Certifying the spin gap of a C₇H₅ anion with one square and one pentagon in the Hubbard model

The neutral parent is C₇H₅, with the SMILES [CH]1C=CC2=C1C=C2. Its seven carbons, numbered in that order, have one π orbital each, and the eight bonds are 1–2–…–7, 1–5 and 4–7. The Hamiltonian is H = −t Σ hᵢⱼ + U Σ nᵢ↑nᵢ↓, where hᵢⱼ = Σσ (c†ᵢσ cⱼσ + h.c.) hops along a bond. Here t = 1 and U = 6, so energies are in units of t.

For eight π electrons in this finite lattice model, E(S) is the lowest energy with total spin S. Which spin lies lowest, and by how much?

Bounds are rounded outwards (lower ones down, upper ones up). Gaps and percentages come from the rounded numbers.

The Hückel levels are −2.377, −1.274, −0.802, 0, 0.555, 1.651 and 2.247, so eight free electrons close a shell below a gap of 0.555. Atom by atom, the frontier orbitals are (0, 0.45, 0, −0.45, −0.45, 0.45, 0.45) at 0 and (0.42, 0, −0.42, 0.23, −0.23, −0.52, 0.52) at 0.555.

S | multiplets | free electrons | E(S) ≤ (numerical eigenvector)
0 | 490 | −8.91 | 1.279
1 | 588 | −8.35 | 1.521
2 | 140 | −5.90 | 2.658
3 | 7 | −2.38 | 3.623

The trial states suggest Δ = E(1) − E(0) ≈ 0.242, but a positive lower bound on Δ needs a lower bound on E(1) above 1.279. We minimize ⟨H⟩ over moments for which ⟨A†B⟩ is a positive semidefinite matrix, and verify the dual solution in interval arithmetic. The sector enters as ⟨A†Z⟩ = 0 for Z = Σnᵢ − 8 and the total Sᶻ − S and S⁺, which annihilate a multiplet's top state. Moments are averaged over the symmetry (1↔3, 4↔5, 6↔7). Rung 0 draws A and B from 1, cᵢσ, nᵢ, nᵢ↑nᵢ↓, cᵢ↑cᵢ↓ and the spins Sᵢ, and each later rung adds a family, all together with adjoints, spin-rotated images and i ↔ j.

rung | added | moments | seconds | E(0) ≥ | E(1) ≥ | Δ ≥ | Δ ≤
0 | – | 89 and 159 | 0.1 | −2.907 | −2.352 | −3.631 | 4.428
1 | nᵢ↓cᵢ↑ on the 7 atoms | 122 and 225 | 0.1 | 0.223 | 0.530 | −0.749 | 1.298
2 | Sᶻᵢcⱼ↑ + S⁻ᵢcⱼ↓ on the 8 bonds | 256 and 509 | 0.5 | 0.833 | 1.104 | −0.175 | 0.688
3 | Sᶻᵢcₖ↑ + S⁻ᵢcₖ↓ on the 9 pairs i, k two bonds apart | 484 and 1050 | 3.7 | 0.995 | 1.207 | −0.072 | 0.526
4 | Sᶻᵢ(nⱼ↓ − ½)cⱼ↑ + S⁻ᵢ(nⱼ↑ − ½)cⱼ↓ on the 8 bonds | 759 and 1606 | 9.0 | 1.089 | 1.314 | 0.035 | 0.432
5 | nᵢcⱼ↑ on the 8 bonds | 1097 and 2323 | 24 | 1.131 | 1.366 | 0.087 | 0.390
6 | S⁺ᵢcⱼ↓ on the 8 bonds | 1111 and 3105 | 55 | 1.132 | 1.396 | 0.117 | 0.389
7 | c†ᵢσ cⱼσ′ and cᵢσ cⱼσ′ on the 8 bonds | 1211 and 3351 | 62 | 1.149 | 1.414 | 0.135 | 0.372

Rung 4 is the first to prove Δ > 0, and the last bracket is 98% as wide as the expected gap. For the other spins, rung 1 without the condition on S⁺ gives E(S) ≥ 1.572 for all S ≥ 2. So the ground state is a singlet, and these bounds put every other spin at least 0.135 higher. Here the sectors are small enough for verified Cholesky factorizations of H − E. With the numerical eigenvectors they give 1.2785 ≤ E(0) ≤ 1.2786 and 1.5200 ≤ E(1) ≤ 1.5201, so 0.2414 ≤ Δ ≤ 0.2416. The differences of each rung's two lower bounds, 0.307, 0.271, 0.212, 0.225, 0.235, 0.264 and 0.265 from rung 1 on, are only estimates. At rung 4, a rotation-invariant mixture with only ⟨S²⟩ ≥ 2 has 759 moments and gives E(1) ≥ 1.100, a loss of 0.214. Keeping Sᶻ = 1 but dropping the condition on S⁺ gives 1.313, a loss of 0.001.

Some uncertified moments at rung 7, beside the symmetry-averaged trial states', are:

moment | S = 0, optimum | S = 0, trial | S = 1, optimum | S = 1, trial
⟨Sᶻ₁⟩ | 0.000 | 0.000 | 0.075 | 0.055
⟨Sᶻ₂⟩ | 0.000 | 0.000 | 0.085 | 0.054
⟨Sᶻ₄⟩ | 0.000 | 0.000 | 0.070 | 0.056
⟨Sᶻ₆⟩ | 0.000 | 0.000 | 0.313 | 0.362
⟨h₁₂⟩ | 0.963 | 0.983 | 0.923 | 0.948
⟨h₁₅⟩ | 0.958 | 0.968 | 0.914 | 0.932
⟨h₄₅⟩ | 0.868 | 0.954 | 0.679 | 0.698
⟨h₄₇⟩ | 0.552 | 0.398 | 0.747 | 0.719
⟨h₆₇⟩ | 0.897 | 0.967 | 0.457 | 0.356
electrons per orbital at −0.802 | 1.781 | 1.786 | 1.734 | 1.773
electrons per orbital at 0.000 | 1.445 | 1.575 | 1.098 | 1.098
electrons per orbital at 0.555 | 0.617 | 0.553 | 0.958 | 0.978
electrons per orbital at 1.651 | 0.285 | 0.275 | 0.308 | 0.288

For other values of U the first rungs give these lower bounds on Δ.

U | E(0) ≤ | E(1) ≤ | difference | rung 1 | rung 2 | rung 3 | rung 4 | rung 5
1 | −6.736 | −6.318 | 0.418 | 0.332 | 0.376 | 0.390 | 0.399 | 0.404
2 | −4.809 | −4.464 | 0.345 | 0.062 | 0.217 | 0.259 | 0.287 | 0.300
4 | −1.519 | −1.236 | 0.283 | −0.418 | −0.018 | 0.064 | 0.135 | 0.169
8 | 3.796 | 3.997 | 0.201 | −0.954 | −0.281 | −0.164 | −0.033 | 0.029
16 | 12.733 | 12.816 | 0.083 | −1.289 | −0.480 | −0.333 | −0.160 | −0.067